Consistent marginals for the cluster chain in a symmetry-breaking field

Each site n ∈ ℤ has a spin ½, with Pauli matrices Xₙ, Yₙ, Zₙ, and

H = Σₙ [−XₙZₙ₊₁Xₙ₊₂ − Xₙ − 0.5 Zₙ].

Bound the ground-state energy per site, e, by requiring a cluster's density matrix to look translation invariant.

Gaps and percentages come from the printed, rounded numbers, unless stated otherwise.

On sites 1, 2, 3, sharing each term equally among its copies gives

K = −X₁Z₂X₃ − (1/3) (X₁ + X₂ + X₃) − (1/6) (Z₁ + Z₂ + Z₃),

whose translates add up to H. The lowest of the 8 levels of K is −1.90405. So e ≥ −1.9041 (bounds are verified and rounded outwards). Averaged over translations, the true state has the same reduced density matrix (marginal) on sites 1, 2 and on 2, 3, and minimizing ⟨K⟩ under that condition raises the bound to −1.6337. To see what matters, each row below requires one more operator to have the same mean on all its copies in the cluster. Each was picked for its gain and simplicity, from up to 13 tried at that step.

operator | copies' means in the previous optimal density matrix | e ≥ | part of the full gain so far | lost if only this row is dropped (from unrounded values)
Xₙ | 0.99, 0.29, 0.99 | −1.6654 | 88% | 25%
ZₙXₙ₊₁ | 0.65, 0.54 | −1.6575 | 91% | 6%
Zₙ | 0.50, 0.63, 0.48 | −1.6506 | 94% | 8%
XₙZₙ₊₁ | 0.52, 0.65 | −1.6337 | 100% | 6%

The multipliers of these conditions add terms that cancel between translates. Rounded, they give the certificate

K′ = −X₁Z₂X₃ + 0.08 X₁ − 1.16 X₂ + 0.08 X₃ − 0.28 Z₁ + 0.06 Z₂ − 0.28 Z₃ + 0.2 Z₁X₂ − 0.2 Z₂X₃ − 0.2 X₁Z₂ + 0.2 X₂Z₃.

The lowest of the 8 levels of K′ is −1.65082. So e ≥ −1.6509. The last row's −1.6337 uses the multipliers before rounding, in a separate certificate.

Matrix-product states of bond dimension χ give e ≤ −1.626437 (χ = 2), −1.626487 (χ = 4) and −1.626488 (χ = 8 to 32). The best product state found has −1.494228, so the correlation energy is about 0.132260. The table's three lower bounds impose no condition, equal means for the terms of H, and equal marginals. The gap from the third to −1.626488 is given relative to the correlation energy.

cluster | states | no condition | terms of H | marginals | gap | time
1, 2, 3 | 8 | −1.9041 | −1.6653 | −1.6337 | 5.5% | 0.3 s
1…4 | 16 | −1.761 | −1.6322 | −1.6300 | 2.7% | 0.01 s
1…5 | 32 | −1.728 | −1.6293 | −1.62668 | 0.15% | 0.02 s
1…6 | 64 | −1.703 | −1.62744 | −1.62668 | 0.15% | 0.09 s
1…7 | 128 | −1621/960 | −1.62709 | −1.626503 | 0.011% | 3 s

Hence −1.626503 ≤ e ≤ −1.626488. The lower bound comes from the marginals on sites 1…7, by a separate certificate that is not printed. On sites 1…7, operators outside H close 98% of the gap left at −1.62709.

uncertified mean | optimum on 3 spins | on 7 | trial state
XₙZₙ₊₁Xₙ₊₂ | 0.645 | 0.640 | 0.640
Xₙ | 0.732 | 0.744 | 0.744
Zₙ | 0.513 | 0.486 | 0.486
ZₙXₙ₊₁ | 0.557 | 0.545 | 0.545
XₙZₙ₊₁ | 0.557 | 0.545 | 0.545

The optimum has entropy 0.26 bits on sites 1, 2, 3 but 0.40 on 1, 2, a drop that no translation-invariant state can have. On 1…7 the drop is 0.098 bits.

With coefficient g on O = Zₙ, equal marginals within sites 1…6 and freshly optimized trial states with χ ≤ 16 give:

g | e ≥ | e ≤ | product state | gap | ⟨O⟩ at the optimum | in the trial state
−0.25 | −1.512217 | −1.512185 | −1.366692 | 0.022% | 0.427 | 0.427
−0.5 | −1.62668 | −1.626488 | −1.494228 | 0.15% | 0.487 | 0.486
−0.75 | −1.75501 | −1.75452 | −1.63458 | 0.41% | 0.539 | 0.537
−1 | −1.89574 | −1.89485 | −1.78655 | 0.82% | 0.586 | 0.585
−1.5 | −2.2109 | −2.2089 | −2.1213 | 2.3% | 0.672 | 0.670